Temple's bound or Lehmann's? Two Cl–O σ bonds and two lone pairs of dichlorine monoxide with its Cl1–O and O–Cl3 bonds stretched to 2.95 Å

Dichlorine monoxide (Cl₂O, SMILES ClOCl, with its heavy atoms numbered from the left), with its Cl1–O and O–Cl3 bonds stretched from 1.69 to 2.95 Å. It lies in the yz plane. We keep 8 electrons in 6 atom-centred combinations of RHF/6-31G orbitals, and freeze the other 34. They are 1 = p(Cl1), 2 = px(Cl1), 3 = p(Cl1→O), 4 = p(O→Cl1), 5 = p(O→Cl3), 6 = p(Cl3→O).
H = Σ h_pq E_pq + ½ Σ (pq|rs) (E_pq E_rs − δ_qr E_ps), where E_pq = a†_p↑ a_q↑ + a†_p↓ a_q↓. It is defined by these rounded integrals, in millihartree, with h_pq = h_qp and (pq|rs) = (qp|rs) = (rs|pq). Any others are small, and are set to zero.
h11 = −2871, h22 = −2870, h33 = −2882, h44 = −2485, h55 = −2449, h66 = −1499, h13 = −1, h15 = 2, h34 = 3, h35 = 2, h36 = 1, h45 = 2, h46 = −2, h56 = −15
(11|11) = 536, (11|22) = 477, (11|33) = 469, (11|44) = 182, (11|55) = 173, (11|66) = 109, (22|22) = 537, (22|33) = 469, (22|44) = 182, (22|55) = 172, (22|66) = 108, (33|33) = 519, (33|44) = 204, (33|55) = 190, (33|66) = 112, (44|44) = 775, (44|55) = 697, (44|66) = 190, (55|55) = 775, (55|66) = 204, (66|66) = 520
(12|12) = 30, (13|13) = 29, (23|23) = 29, (34|34) = 2, (45|45) = 39, (56|56) = 2
(11|34) = −5, (22|34) = −5, (33|34) = −4, (44|15) = −2, (44|34) = −13, (44|35) = 2, (44|46) = 2, (44|56) = −12, (55|15) = −2, (55|34) = −12, (55|35) = 2, (55|46) = 2, (55|56) = −13, (66|13) = 2, (66|56) = −4

The aim is a narrow proved window on the lowest singlet level of one symmetry. The exact low levels and their states were computed first, by diagonalization. No proof relies on them, but they were used to pose the problem, and help to choose the symmetry, where to start, which bounds to try or keep and when to stop. A ket such as |u22dud⟩ is the normalized, spin-adapted configuration with those occupations n1, n2, …, where u and d are single electrons that raise and lower the running spin by ½ (Condon–Shortley phases, creators in orbital order). Numbers are shown rounded, so 0.00 need not be exactly zero, and bounds are rounded outwards. Any number whose inputs aren't all shown comes from unrounded values, and a list of the lowest or largest may stop within a tie.

Setting up
Every term of H conserves the parity of n2. E₁ ≤ E₂ ≤ … are the levels of H on the 65 singlet configurations of 8 electrons with n2 even.
Measure energies from ⟨22udud|H|22udud⟩ = −12624.5. The mean field of |22udud⟩, F_pq = h_pq + Σ_r n_r [(pq|rr) − ½(pr|rq)], has F11 = −492.5, F22 = −492.5, F33 = −299.5, F44 = −299, F55 = −301, F66 = −300, F34 = −37.5 and F56 = −35.5, with the rest at most 5 in size.
The lowest diagonal energies:
  ⟨u22dud|H|u22dud⟩ = F33 − F11 + ½(33|33) − (11|33) + ½(13|13) − 1.5(34|34) = −299.5 + 492.5 + ½·519 − 469 + ½·29 − 1.5·2 = −5 (p(Cl1) → p(Cl1→O))
  |22udud⟩ at 0
  ⟨u22udd|H|u22udd⟩ = F33 − F11 + ½(33|33) − (11|33) + ½(13|13) − 1.5(34|34) + (45|45) − 2(56|56) = −299.5 + 492.5 + ½·519 − 469 + ½·29 − 1.5·2 + 39 − 2·2 = 30
  ⟨22uudd|H|22uudd⟩ = −2(34|34) + (45|45) − 2(56|56) = −2·2 + 39 − 2·2 = 31

A trial state for E₁
Let ψ be the normalized lowest state in a trial space of selected configurations, with the mean μ (an upper bound), the residual r = (H − μ)ψ and the variance σ² = |r|². Select |22udud⟩. Then μ = 0.0 and σ² = 12000. Adding a configuration f, with residual r and Δ = H_ff − μ, should lower μ by the second-order gain √(Δ²/4 + r²) − Δ/2 ≈ r²/Δ. Each addition cancels its share of σ², but brings new residuals.
Candidates to add:
  |2220ud⟩ (p(O→Cl1) → p(Cl1→O)): r = −46.7, Δ = 440.5, gain 4.9, share 18%
  |22ud20⟩ (p(Cl3→O) → p(O→Cl3)): r = −56.57, Δ = 440.5, gain 7.15, share 27%
  |22uudd⟩: r = −34, Δ = 31, gain 22, share 10%
  |2202ud⟩ (p(Cl1→O) → p(O→Cl1)): r = −59.4, Δ = 441.5, gain 7.85, share 29%
  |u22dud⟩: r = −1, Δ = −5, gain 5.2, share 0.008%
Add |22ud20⟩, |22uudd⟩ and |2202ud⟩, the best three of these for μ. Then μ = −32.25 and σ² = 3540. Choosing by share gives μ = −19.3, σ² = 3520. If the first level is E and the second is at least β > μ, then ⟨(H − E)(H − β)⟩ ≥ 0 gives Temple's bound E ≥ μ − σ²/(β − μ), whose last term is the loss.

How many states to follow
The eigenvalues θ₁ ≤ θ₂ ≤ … of H in a trial space of selected configurations (Ritz values) bound the levels from above. Their unit vectors φ_k, with the largest coefficient positive, have residuals r_k = (H − θ_k)φ_k outside that space. Select |u22dud⟩, |22udud⟩, |u2202d⟩, |22ud20⟩, |22uudd⟩, |2202ud⟩, |u22udd⟩ and |u22d20⟩. Their matrix's lower triangle:
  |u22dud⟩: −5
  |22udud⟩: −1, 0
  |u2202d⟩: −1.4, 0, 83.5
  |22ud20⟩: 0, −56.6, 0, 440.5
  |22uudd⟩: 0, −33.8, 0, 0, 31
  |2202ud⟩: 0, −59, 0, 0, 0, 441.5
  |u22udd⟩: −33.8, 0, 2.4, 0, −1, 0, 30
  |u22d20⟩: −56.6, 0, 2, 1, 0, 0, 0, 449.5
The lowest Ritz values are −32.7, −30.1, 47.4 and 49.4, and |r₁|² = 3470. As no β can pass θ₂, Temple's bound for φ₁ must lose at least 3470/2.6 = 1300. Lehmann's bound is Temple's for m states at once. If level m + 1 is at least β > θ_m, then levels 1 to m are at least the eigenvalues, in order, of the matrix L_kl = θ_k δ_kl − r_k·r_l/√((β − θ_k)(β − θ_l)).
Up to E₅, the exact levels have a gap of over 25 only above E₂. So follow two states.

A lower bound on E₃
Gershgorin's theorem, with positive weights w, comes from a square (w_g c_f ± w_f c_g)² in the amplitudes of each two coupled configurations. Outside a chosen model space, it puts H above the diagonal matrix G_f = H_ff − R_f/w_f, with R_f = Σ |H_fg| w_g over the others outside. If the model space has m configurations, then by min-max level m + 1 is at least the lowest row G_f.
Take |22udud⟩ and |u22dud⟩ as the model space. Equal weights give:
  |u22udd⟩: 30 − (41 to |u2u2dd⟩ + 5.2 to |u2du2d⟩ + 3 to |u2ud2d⟩ + 12 to 7 others) = −31
  |22uudd⟩: 31 − (7.3 to |220u2d⟩ + 4.9 to |222u0d⟩ + 2.4 to |22u2d0⟩ + 11 to 7 others) = 5
  |u2202d⟩: 83.5 − (49 to |u2ud2d⟩ + 39 to |u2220d⟩ + 32 to |u220d2⟩ + 36.7 to 6 others) = −73.2
  |22u02d⟩: 89.5 − (41 to |220u2d⟩ + 39 to |22u20d⟩ + 32 to |22u0d2⟩ + 12.3 to 6 others) = −35
The other 59 rows are at least −35. So E₃ ≥ −74. No weights can lift every row above a configuration's second-order energy, the lowest root of t = H_ff − Σ H_fg²/(H_gg − t), since each neighbour g needs w_g ≥ |H_fg| w_f/(H_gg − t). The lowest root, for |u22udd⟩, is t = 30 − 41²/(377.5 − t) − 1²/(31 − t) − 2.4²/(83.5 − t) − … = 25. The true limit for weights is 24 (computed), the lowest level outside the model space if every coupling is made negative. To reach a target t, start at w = 1 and keep raising each weight to the first whole number above R_f/(H_ff − t).
Take the target t = 20, which bisection finds to be the highest multiple of 10 that weights of up to 99 reach. Six rows fall short, the worst needing 61/10 = 6.1 for |u22udd⟩, 25.8/11 = 2.3 for |22uudd⟩ and 157/63.5 = 2.5 for |u2202d⟩. The weights settle at 14 for |u22udd⟩; 7 for |u2202d⟩; 5 for |22uudd⟩ and |u2220d⟩; 4 for |22u02d⟩ and |22u20d⟩; 2 for |u2u2dd⟩ and |u2ud2d⟩; 1 elsewhere. For example:
  |u22udd⟩: 30 − (41·2 to |u2u2dd⟩ + 2.4·7 to |u2202d⟩ + 35 to 8 others)/14 = 20
  |u2202d⟩: 83.5 − (39·5 to |u2220d⟩ + 49·2 to |u2ud2d⟩ + 104 to 7 others)/7 = 27
So E₃ ≥ 20.

Trial states for E₁
Select |u22dud⟩, |22udud⟩, |u2202d⟩, |22ud20⟩, |22uudd⟩, |2202ud⟩, |u22udd⟩ and |u22d20⟩, and follow two states. Then θ = (−32.7, −30.1) and |r|² = (3470, 3240). Here φ₁ = 0.80|22udud⟩ + 0.43|22uudd⟩ + 0.36|u22dud⟩ + 0.20|u22udd⟩ + …; φ₂ = 0.79|u22dud⟩ + 0.44|u22udd⟩ − 0.36|22udud⟩ − 0.19|22uudd⟩ + …. With β = 20, L11 = −32.69 − 3473/52.7 = −98.6, L22 = −30.1 − 3240/50.1 = −95 and L12 = 135/√(52.7·50.1) = 2.6. Its eigenvalues give E₁ ≥ −100 and E₂ ≥ −94. From here, aim for a window of at most 2 on E₁.
Large residuals:
  |2220ud⟩: H_ff = 440.5, r₁ = −0.80·47 + 0.10·2 = −37, r₂ = 17
  |22ud02⟩: H_ff = 442.5, r₁ = −0.80·44 + 0.095·2 = −35, r₂ = 16
  |220220⟩: H_ff = 1291.5, r₁ = −0.10·74 − 0.095·76 = −15, r₂ = 6.6
  |u22d02⟩: H_ff = 423.5, r₁ = −15, r₂ = −0.79·44 + 0.094·2 = −35
  |u2u2dd⟩: H_ff = 377.5, r₁ = 8.1, r₂ = 0.44·41 = 18
  |u2d2ud⟩: H_ff = 439.5, r₁ = 15, r₂ = 0.79·41 − 0.045·1.4 = 32
This step's goal is to bring the window on E₁ below 1.8. Steps of up to six configurations were tried, but the best of each size falls short of that, so settle for a smaller one. Add all but |220220⟩ and |u2u2dd⟩, the best four of these for the window on E₁. Then θ = (−39.2, −36.1) and |r|² = (570, 562). With β = 20, L11 = −39.17 − 570/59.2 = −48.8, L22 = −36.1 − 562/56.1 = −46.1 and L12 = 11.3/√(59.2·56.1) = 0.20. Its eigenvalues give E₁ ≥ −48.9 and E₂ ≥ −46.1. Choosing by |r₂| gives θ = (−37.7, −35.3), |r|² = (550, 1640), E₁ ≥ −71.2.
Large residuals:
  |222u0d⟩: H_ff = 452.5, r₁ = −4.2, r₂ = 1.5
  |222020⟩: H_ff = 471.5, r₁ = −9.4, r₂ = 3.4
  |222002⟩: H_ff = 1292.5, r₁ = −4.4, r₂ = 1.6
  |220220⟩: H_ff = 1291.5, r₁ = −15, r₂ = 5.5
  |220202⟩: H_ff = 474.5, r₁ = −9.4, r₂ = 3.4
  |220u2d⟩: H_ff = 449.5, r₁ = −6.6, r₂ = 2.4
  |u2d220⟩: H_ff = 1303.5, r₁ = 3.7, r₂ = 10
  |u2u2dd⟩: H_ff = 377.5, r₁ = 6.2, r₂ = 17
This step's goal is to bring the window on E₁ below 1.8. Steps of fewer configurations were tried first, but the best of each size falls short of that. Add all but |222u0d⟩ and |222002⟩, the best six of these for the window on E₁. Then θ = (−39.89, −36.98) and |r|² = (77.5, 96.0). With β = 20, L11 = −39.894 − 77.45/59.9 = −41.187, L22 = −36.976 − 96.0/57.0 = −38.66 and L12 = −3.96/√(59.9·57.0) = −0.068. Its eigenvalues give E₁ ≥ −41.19 and E₂ ≥ −38.66. Choosing by |r₁| gives θ = (−39.90, −36.90), |r|² = (72.6, 197), E₁ ≥ −41.67.

Result
Here φ₁ = 0.82|22udud⟩ + 0.40|22uudd⟩ + 0.32|u22dud⟩ + 0.17|u22udd⟩ + …; φ₂ = 0.81|u22dud⟩ + 0.43|u22udd⟩ − 0.32|22udud⟩ − 0.15|22uudd⟩ + ….
So E₁ lies in [−41.19, −39.89], a window of 1.3. Also E₂ lies in [−38.66, −36.97]. Diagonalization gives E₁ = −40.04, E₂ = −37.17 and E₃ = 41 (computed). Even with the exact E₂ as β, Temple's bound for φ₁ would lose 77.5/2.72 = 28.5.